Moment hierarchy for the mixed-spin (3/2, 1/2) Heisenberg model on a bond-depleted square lattice, J = (1, 0.8, 1)

Spins 3/2 (A and B sites) and 1/2 (C and D sites) sit on an infinite square lattice with 1/4 of its bonds removed. Its 2D cell has eight sites (A1, A2, B1, B2, C1, C2, D1, D2), and B1(0,−1) is B1 shifted by (0,−1) cells. Each cell's twelve bonds form three symmetry classes:
class 1, J₁ = 1: A1–B1, A1–B2, A2–B1(0,−1), A2–B2 (making chains)
class 2, J₂ = 0.8: B1–C1, B1–C2, B2–C1(0,−1), B2–C2 (making chains)
class 3, J₃ = 1: A1–D1, A1–D2, A2–D1(1,−1), A2–D2(1,0) (making chains)
H = Σ J Sᵢ·Sⱼ counts each bond once, with ħ = 1. Bound the ground-state energy per site, e.

Bounds and proved ranges are rounded outwards (lower ends down, upper ends up), and a tiny safety margin can shift even round values. Gaps and percentages come from the printed numbers.

Let c₁, c₂, c₃ be the means of ⟨S·S⟩ over each class. Then e = 0.5 c₁ + 0.4 c₂ + 0.5 c₃. Squares give a first bound. Their four-spin terms cancel by S×S = iS, and an unbonded pair is given its extreme S·S.
Let S be A1's spin, and L₁ the sum over B1, B2 and L₃ the sum over D1, D2. For U = −4.4 S − 1.2 L₁ − 1.5 L₃ + iS×(0.8 L₁ + L₃) and V = 6.5 + S·(0.8 L₁ + L₃),
  0 ≤ U†·U + V² = 114.85 + 25.44 S·L₁ + 31S·L₃ + 3.84 L₁² + 9.6 L₁·L₃ + 6L₃².
On average S·L₁ = 2c₁, S·L₃ = 2c₃, L₁² ≤ 12, L₁·L₃ ≤ 3 and L₃² ≤ 2, so 50.88 c₁ + 62c₃ ≥ −201.73.
Let S be B1's spin, and L₁ the sum over A1, A2(0,1) and L₂ the sum over C1, C2. For U = −4.4 S − 1.2 L₁ − 1.5 L₂ + iS×(0.8 L₁ + L₂) and V = 6.5 + S·(0.8 L₁ + L₂),
  0 ≤ U†·U + V² = 114.85 + 25.44 S·L₁ + 31S·L₂ + 3.84 L₁² + 9.6 L₁·L₂ + 6L₂².
On average S·L₁ = 2c₁, S·L₂ = 2c₂, L₁² ≤ 12, L₁·L₂ ≤ 3 and L₂² ≤ 2, so 50.88 c₁ + 62c₂ ≥ −201.73.
Let S be C1's spin, and L₂ the sum over B1, B2(0,1). For U = −4S − 0.5 L₂ + iS×L₂ and V = 2 + S·L₂,
  0 ≤ U†·U + V² = 16 + 14S·L₂ + L₂².
On average S·L₂ = 2c₂ and L₂² ≤ 12, so 28c₂ ≥ −28.
Multiplying by 0.008065, 0.001763 and 0.01038 and adding gives e ≥ −2.27325 + R, with the remainder R = −0.00005 c₁ + 0.00006 c₂ − 0.00003 c₃ (rounded away from zero). Since c₁ ≤ 9/4, c₂ ≥ −5/4 and c₃ ≤ 3/4, R ≥ −0.00021. So e ≥ −2.2735.

Any state bounds e from above. These repeat a unit along the given cell vectors, perhaps with commuting or disjoint gates on top, so that interval arithmetic can evaluate them on the infinite lattice.
optimized unit | repeated by | e ≤
eight unentangled spins | (1,0) (0,1) | −1.8 + 10⁻⁶
eight spins with 12 commuting gates exp(−iθSᶻSᶻ), one a bond, in local axes | (1,0) (0,1) | −2.0515
three 8-site clusters | (3,0) (0,1) | −2.0064
three 8-site clusters joined by three 2-site gates | (3,0) (0,1) | −2.0587

The matrix ⟨P†Q⟩ over any list of operators is positive semidefinite in every state. A ground state averaged over symmetries keeps its energy, so entries can be equated under translations and 4 point operations, and many vanish or coincide by spin symmetries and time reversal. Optimizing over the remaining entries, or moments, is a semidefinite program, whose dual certificate is verified in interval arithmetic. Lists are centred on A1, B1, C1 and D1, with 1 included, and reach is the sum of an operator's sites' distances from the centre, in bonds. For example, with A1, B1, D1 as sites 0 to 2, the matrix's real part, summed over components, includes
P \ Q | S₀ | S₁ | S₂ | iS₀×S₁ | iS₀×S₂
S₀ | 15/4 | c₁ | c₃ | −c₁ | −c₃
S₁ | c₁ | 15/4 | ⟨S₁·S₂⟩ | c₁ | 0
S₂ | c₃ | ⟨S₁·S₂⟩ | 3/4 | 0 | c₃
iS₀×S₁ | −c₁ | c₁ | 0 | 225/16 − c₁ − ⟨(S₀·S₁)²⟩ | (15/4)⟨S₁·S₂⟩ − Re⟨(S₀·S₁)(S₀·S₂)⟩
iS₀×S₂ | −c₃ | 0 | c₃ | (15/4)⟨S₁·S₂⟩ − Re⟨(S₀·S₁)(S₀·S₂)⟩ | 15/8 − (1/2)c₃

rung | operators added (how many at each centre) | moments | e ≥ | relative gap to −2.0587 | uncertified c₁, c₂, c₃ | seconds
1 | Sᵢ to reach 1 (5+5+3+3) | 12 | −3.3844 | 64% | −3.75, −1.68, −1.68 | <0.1
2 | Sᵢ to reach 4 (39+35+25+37) | 158 | −3.3844 | 64% | −3.75, −1.68, −1.68 | <0.1
3 | Sᵢ·Sⱼ on bonds to reach 3 (12+12+8+8) | 207 | −2.8662 | 39% | −3.75, −1.10, −1.10 | 0.1
4 | Sᵢ×Sⱼ on bonds to reach 5 (26+20+18+22) | 460 | −2.1880 | 6.3% | −2.71, −0.94, −0.92 | 0.3
5 | rank-2 SᵢSⱼ on bonds to reach 3 (12+12+8+8) | 460 | −2.1880 | 6.3% | −2.71, −0.94, −0.92 | 0.3
6 | products of spins two steps apart to reach 2 (39+36+18+21) | 972 | −2.1701 | 5.4% | −2.68, −0.93, −0.92 | 1
7 | three-spin products to reach 2 (24+24+4+4) | 1398 | −2.1640 | 5.1% | −2.67, −0.93, −0.91 | 2
8 | Sᵢ to reach 6 (82+81+68+77); Sᵢ·Sⱼ on bonds to reach 7 (48+40+28+44); Sᵢ×Sⱼ on bonds to reach 7 (48+40+28+44); rank-2 SᵢSⱼ on bonds to reach 7 (48+40+28+44); three-spin products to reach 4 (60+64+32+28) | 4355 | −2.1513 | 4.5% | −2.66, −0.92, −0.90 | 34
Rank 2 is the symmetric traceless part of the tensor product, and pairs two steps apart get all three products. Three-spin products live on connected triples, as Sᵢ(Sⱼ·Sₖ) and Sᵢ·(Sⱼ×Sₖ). The levels of a two-arm star require 2c₁ ≥ −6, but rungs 1, 2 and 3 have −7.50, −7.50 and −7.50. Rung 4 has −5.42.

Starting from rung 7's −2.1640, each group of operators is either dropped or extended by one shell, and the extensions' gains were used to choose rung 8:
operators | e ≥ if dropped | next reach (how many) | moments | e ≥ if extended
Sᵢ | −2.2126 | 5 (59+57+43+53) | 1915 | −2.1599
Sᵢ·Sⱼ on bonds | −2.1685 | 5 (26+20+18+22) | 1589 | −2.1637
Sᵢ×Sⱼ on bonds | −2.2034 | 7 (48+40+28+44) | 1948 | −2.1583
rank-2 SᵢSⱼ on bonds | −2.1640 | 5 (26+20+18+22) | 1589 | −2.1640
products of spins two steps apart | −2.1725 | 4 (93+90+66+75) | 2443 | −2.1624
three-spin products | −2.1701 | 3 (56+56+28+28) | 1965 | −2.1603
Dropping Sᵢ costs most, 0.0486 or 46% of that rung's gap. Of the extensions that were run, that of Sᵢ×Sⱼ on bonds gains most, 0.0057 or 5.4% of that rung's gap. Adding Sᵢ·Sⱼ on bonds gained 0.5182 at first, but only 0.0045 of that is lost by dropping them now.

Rung 8 raises the −2.2735 worked out above to −2.1513, with a separate certificate that isn't printed. So −2.1513 ≤ e ≤ −2.0587, which is 0.2587 to 0.3513 below the unentangled state's −1.8. Quantum Monte Carlo on 800 sites at temperature 1/20 gives an uncertified −2.1237 ± 0.0003, 30% of the way from the lower bound to the upper. Minimizing and maximizing a mean under rung 7 and e ≤ −2.0587 bounds it too.
symmetry-averaged mean | rung 8, uncertified | best trial state | proved range
c₁ | −2.662 | −2.654 | −2.834 to −2.343
c₂ | −0.925 | −0.847 | −0.989 to −0.608
c₃ | −0.900 | −0.786 | −0.987 to −0.632
S·S on A1–C1 (2 steps) | 0.667 | not run | ≥ 0.313
S·S on A1–C2 (2 steps) | 0.733 | not run | ≥ 0.384
S·S on A1–B1(−1,0) (3 steps) | −1.616 | not run | −2.530 to 0.709
S·S on A1–B1(0,−1) (3 steps) | −1.799 | not run | not run
S·S on A1–C2(−1,0) (4 steps) | 0.558 | not run | not run

At other values of J₂, rung 7 and a state with commuting gates, its repeating unit and angles chosen afresh for each row, give these bounds, beside the rung's uncertified means:
J₂ | e ≥ | e ≤ | relative gap | c₁ | c₂ | c₃ | S·S on A1–C1
0.2 | −1.8936 | −1.8029 | 5.0% | −2.72 | −0.85 | −0.89 | 0.69
0.4 | −1.9809 | −1.8826 | 5.2% | −2.70 | −0.89 | −0.90 | 0.69
0.6 | −2.0715 | −1.9659 | 5.4% | −2.69 | −0.92 | −0.91 | 0.68
1 | −2.2577 | −2.1386 | 5.6% | −2.66 | −0.94 | −0.91 | 0.67
1.2 | −2.3522 | −2.2270 | 5.6% | −2.65 | −0.95 | −0.92 | 0.66
1.6 | −2.5429 | −2.4061 | 5.7% | −2.63 | −0.96 | −0.92 | 0.65